Shifting the density of four strictly correlated dipoles on 11 sites of a triangular lattice

A finite lattice model has four dipoles, at most one per site. Along two unit vectors at 60°, the sites are A (2,0), B (3,0), C (1,1), D (2,1), E (3,1), F (1,2), G (2,2), H (0,3), J (1,3), K (2,3), L (1,4):

   A B
  C D E
   F G
  H J K
     L

The dipolar pair energy 200/r³ is rounded to w = 200, 38, 25, 11, 7, 5, 4 at squared distances r² = 1, 3, 4, 7, 9, 12, 13. For 0 ≤ x ≤ 0.5 the mean occupations are ρ = A 0.2, B 0.2, C 0.5, D 0.5 − x, E 0.1 + x, F 1 − x, G 0.4, H 0.4, J 0.4, K 0.2, L 0.1 + x. A plan is a mixture of configurations (lists of occupied sites) with these means, and V(x) is the least mean repulsion of any plan.

The pair energies are
    B   C   D   E   F   G   H   J   K   L
A 200 200 200  38  38  25  11  11   7   4
B      38 200 200  25  38   7  11  11   5
C         200  25 200  38  38  25  11   7
D             200 200 200  25  38  25  11
E                  38 200  11  25  38  11
F                     200 200 200  38  25
G                          38 200 200  38
H                             200  25  38
J                                 200 200
K                                     200

Lower bounds. For a potential u on the sites, let c be the least of repulsion minus summed u over the 330 configurations. Averaging over a plan gives V(x) ≥ c + Σ u_i ρ_i(x), a line of slope u_E + u_L − u_D − u_F. Each u below is optimal at the stated x, and a configuration that attains c is in brackets.
1. At x = 0, u = (53, 33, 229, 397, 47, 546, 357, 182, 317, 14, 0) has c = 687 − 1313 = −626 (ADFJ) and Σuρ = 1226.1 − 896x, so V ≥ 600.1 − 896x.
2. At x = 0.5, u = (0, 108, 163, 315, 152, 365, 232, 176, 352, 176, 145) has c = 350 − 869 = −519 (AEFJ) and Σuρ = 994.5 − 383x, so V ≥ 475.5 − 383x.
3. Lines 1 and 2 cross at x ≈ 0.24, where u = (0, 1, 163, 316, 15, 352, 203, 56, 209, 15, 1) has c = 350 − 576 = −226 (AEFJ) and Σuρ = 783.5 − 652x, so V ≥ 557.5 − 652x.
4. Lines 1 and 3 cross at x ≈ 0.17, where u = (21, 22, 189, 364, 36, 500, 351, 177, 330, 14, 0) has c = 330 − 872 = −542 (AFGL) and Σuρ = 1134.7 − 828x, so V ≥ 592.7 − 828x.
5. Lines 2 and 3 cross at x ≈ 0.30, where u = (0, 108, 163, 315, 139, 352, 219, 163, 338, 162, 131) has c = 350 − 829 = −479 (AEFJ) and Σuρ = 960 − 397x, so V ≥ 481 − 397x.
6. Lines 1 and 4 cross at x ≈ 0.11, where u = (20, 16, 189, 364, 30, 506, 357, 182, 341, 14, 0) has c = 512 − 1065 = −553 (AFGH) and Σuρ = 1147.5 − 840x, so V ≥ 594.5 − 840x.
7. Lines 2 and 5 cross at x ≈ 0.39, where u = (0, 108, 163, 315, 140, 353, 220, 164, 340, 164, 133) has c = 350 − 833 = −483 (AEFJ) and Σuρ = 963.3 − 395x, so V ≥ 480.3 − 395x.

Upper bounds. At both ends, and wherever the highest line changes, a plan attains it:
x = 0: 0.2 AFGH + 0.2 CDFJ + 0.2 DFHK + 0.1 BCFG + 0.1 BCFJ + 0.1 CEFJ + 0.1 DFGL costs 0.2·512 + 0.2·863 + 0.2·513 + 0.1·539 + 0.1·499 + 0.1·513 + 0.1·674 = 600.1.
Lines 1 and 6, x = 5.6/56 = 0.1: 0.2 BCFJ + 0.2 CEFJ + 0.2 DFHK + 0.1 AFGH + 0.1 AFGL + 0.1 CDGH + 0.1 DFGL costs 0.2·499 + 0.2·513 + 0.2·513 + 0.1·512 + 0.1·330 + 0.1·539 + 0.1·674 = 510.5.
Lines 6 and 4, x = 1.8/12 = 0.15: 0.25 CEFJ + 0.2 AFGL + 0.2 DFHK + 0.15 BCFJ + 0.1 CDGH + 0.05 BFGH + 0.05 DGHL costs 0.25·513 + 0.2·330 + 0.2·513 + 0.15·499 + 0.1·539 + 0.05·508 + 0.05·350 = 468.5.
Lines 4 and 3, x = 35.2/176 = 0.2: 0.3 CEFJ + 0.2 AFGL + 0.2 DFHK + 0.1 BCFJ + 0.1 BCGH + 0.1 DGHL costs 0.3·513 + 0.2·330 + 0.2·513 + 0.1·499 + 0.1·197 + 0.1·350 = 427.1.
Lines 3 and 5, x = 76.5/255 = 0.3: 0.2 AEFJ + 0.2 BFGL + 0.2 CEFJ + 0.2 CGHL + 0.1 CDHK + 0.1 DFHK costs 0.2·350 + 0.2·331 + 0.2·513 + 0.2·197 + 0.1·324 + 0.1·513 = 361.9.
Lines 5 and 7, x = 0.7/2 = 0.35: 0.2 AEFJ + 0.2 BFGL + 0.2 CGHL + 0.1 CEFJ + 0.1 DFHK + 0.05 CDJK + 0.05 CEFL + 0.05 CEHJ + 0.05 CEHK costs 0.2·350 + 0.2·331 + 0.2·197 + 0.1·513 + 0.1·513 + 0.05·499 + 0.05·306 + 0.05·324 + 0.05·148 = 342.05.
Lines 7 and 2, x = 4.8/12 = 0.4: 0.2 AEFJ + 0.2 BFGL + 0.2 CGHL + 0.1 CEFL + 0.1 CEHJ + 0.1 CEJK + 0.1 DFHK costs 0.2·350 + 0.2·331 + 0.2·197 + 0.1·306 + 0.1·324 + 0.1·324 + 0.1·513 = 322.3.
x = 0.5: 0.2 AEFJ + 0.2 BFGL + 0.2 CEJL + 0.2 CGHL + 0.1 CEHK + 0.1 EFHK costs 0.2·350 + 0.2·331 + 0.2·293 + 0.2·197 + 0.1·148 + 0.1·350 = 284.
Mixing neighbouring plans attains it in between, so V is exact throughout. Its greatest sag below its end-to-end chord is 48.54, and relative to that the largest gap was 34% with 2 lines, 9.2% with 3, 2.5% with 4, 1.0% with 5 and 0.18% with 6.

At a kink two potentials are optimal, so their difference stops a combination of counts n from fluctuating:
x | slope | in every optimal plan
0.1 | −896 → −840 | 24n(J) − 17n(BE) − 33n(AD) − 40n(CF) = −73, and also n(ADJ) = 1
0.15 | −840 → −828 | 6n(BE) + n(A) − 5n(H) − 6n(FG) − 11n(J) = −11
0.2 | −828 → −652 | 22n(KL) − 5n(C) − 27n(D) − 100n(HJ) − 127n(FG) = −232, and also n(CKL) = 1
0.3 | −652 → −397 | 147n(K) + 130n(L) + 129n(J) + 124n(E) + 107n(BH) + 16n(G) − n(D) = 253, and also n(BEH) = 1
0.35 | −397 → −395 | 2n(JKL) + n(EFGH) = 4
0.4 | −395 → −383 | n(ABCD) = 1
For any bias b between −652 and −397, V(x) − bx is least at x = 0.3.